Young-diagram inequalities for the SU(3) diamond chain

For each n ∈ ℤ, the sites aₙ, bₙ and cₙ have three states (colours), P swaps two sites, and

H = Σₙ [P(aₙ, bₙ) + P(aₙ, cₙ) + P(bₙ, aₙ₊₁) + P(cₙ, aₙ₊₁) + 2 P(bₙ, cₙ)].

Bound the ground-state energy per cell, e, in exact rationals.

Bounds and percentage ranges are rounded outwards (lower ends down, upper ends up), but values after ≈ are rounded to the nearest. The gap and percentages come from the printed bounds.

Averaged over n, let x = ⟨P(aₙ, bₙ) + P(aₙ, cₙ) + P(bₙ, aₙ₊₁) + P(cₙ, aₙ₊₁)⟩/4 and y = ⟨P(bₙ, cₙ)⟩, so that e = 4x + 2y. A block here is two groups of sites, with one coupling inside each and one between them. The sum P(A) of all swaps in a group equals Σ(column − row) over the boxes of its Young diagram, which has at most three rows and is written by row lengths. The swaps across are P(A; B) = P(A ∪ B) − P(A) − P(B), and α⊗β → γ gives the diagrams of A, B and A ∪ B. A block's lowest level, averaged over its images under the lattice's symmetries, is a linear inequality on the means, and a linear program combines these.

Single bonds give x ≥ −1 and y ≥ −1, so e ≥ −4 − 2 = −6. Such blocks of three gain nothing in x and y alone.

Blocks of four sites:
- P(a₁, a₂; b₁, c₁) is least for [11]⊗[2] → [211], at −2 + 1 − 1 = −2, tied with [2]⊗[11] → [211] and [2]⊗[2] → [22], so x ≥ −1/2 (the last optimum had −1).
Then e = 4x + 2y ≥ −2 − 2 = −4. An optimal point is x = −1/2, y = −1. Such blocks of five or six gain nothing in x and y alone.

All two-group blocks of up to six among seven consecutive sites (ordered a₁, b₁, c₁, a₂, …), with 9 unknowns, stay at −4.

From above, take products of antisymmetrized blocks. A swap is −1 inside one, and between blocks its mean is the chance of equal colours. Periods of 1, 2, 3 and 4 cells were searched.
- Single sites, repeated every cell: give colour 1 to a₁, colour 2 to b₁ and colour 3 to c₁. Then x = 0 and y = 0, so e ≤ 0.
- Pairs, repeated every cell: antisymmetrize b₁c₁ in colours {1, 2}; give colour 3 to a₁. Then x = 0 and y = −1, so e ≤ −2.
- Up to three sites, repeated every cell: antisymmetrize a₁b₁c₁ in a singlet. Then x = (−2×1 + 2×1/3)/4 = −1/3 and y = −1, so e ≤ −10/3 ≈ −3.3333.

Numerically, weighted clusters of 9 sites certify e ≥ −3.759 (2 s for the best cluster tried), and a matrix-product state of bond dimension 32 certifies e ≤ −3.593 (2 s). The gap between the rational bounds −4 and −10/3 is 0.667, about 12% of the best upper bound's depth below the infinite-temperature energy of 2. By the numerical bounds, the rational lower bound's own error is 36 to 62% of that gap.

The matrix-product state has x = −0.398 and y = −1.000 (uncertified). Its excess over −4, which includes its own error, is the sum of each inequality's slack times its multiplier:

inequality | slack | multiplier | product
x ≥ −1/2 | 0.102 | 4 | 0.408
y ≥ −1 | 0.000 | 2 | 0.000

These products, from the rounded means, add up to 0.408.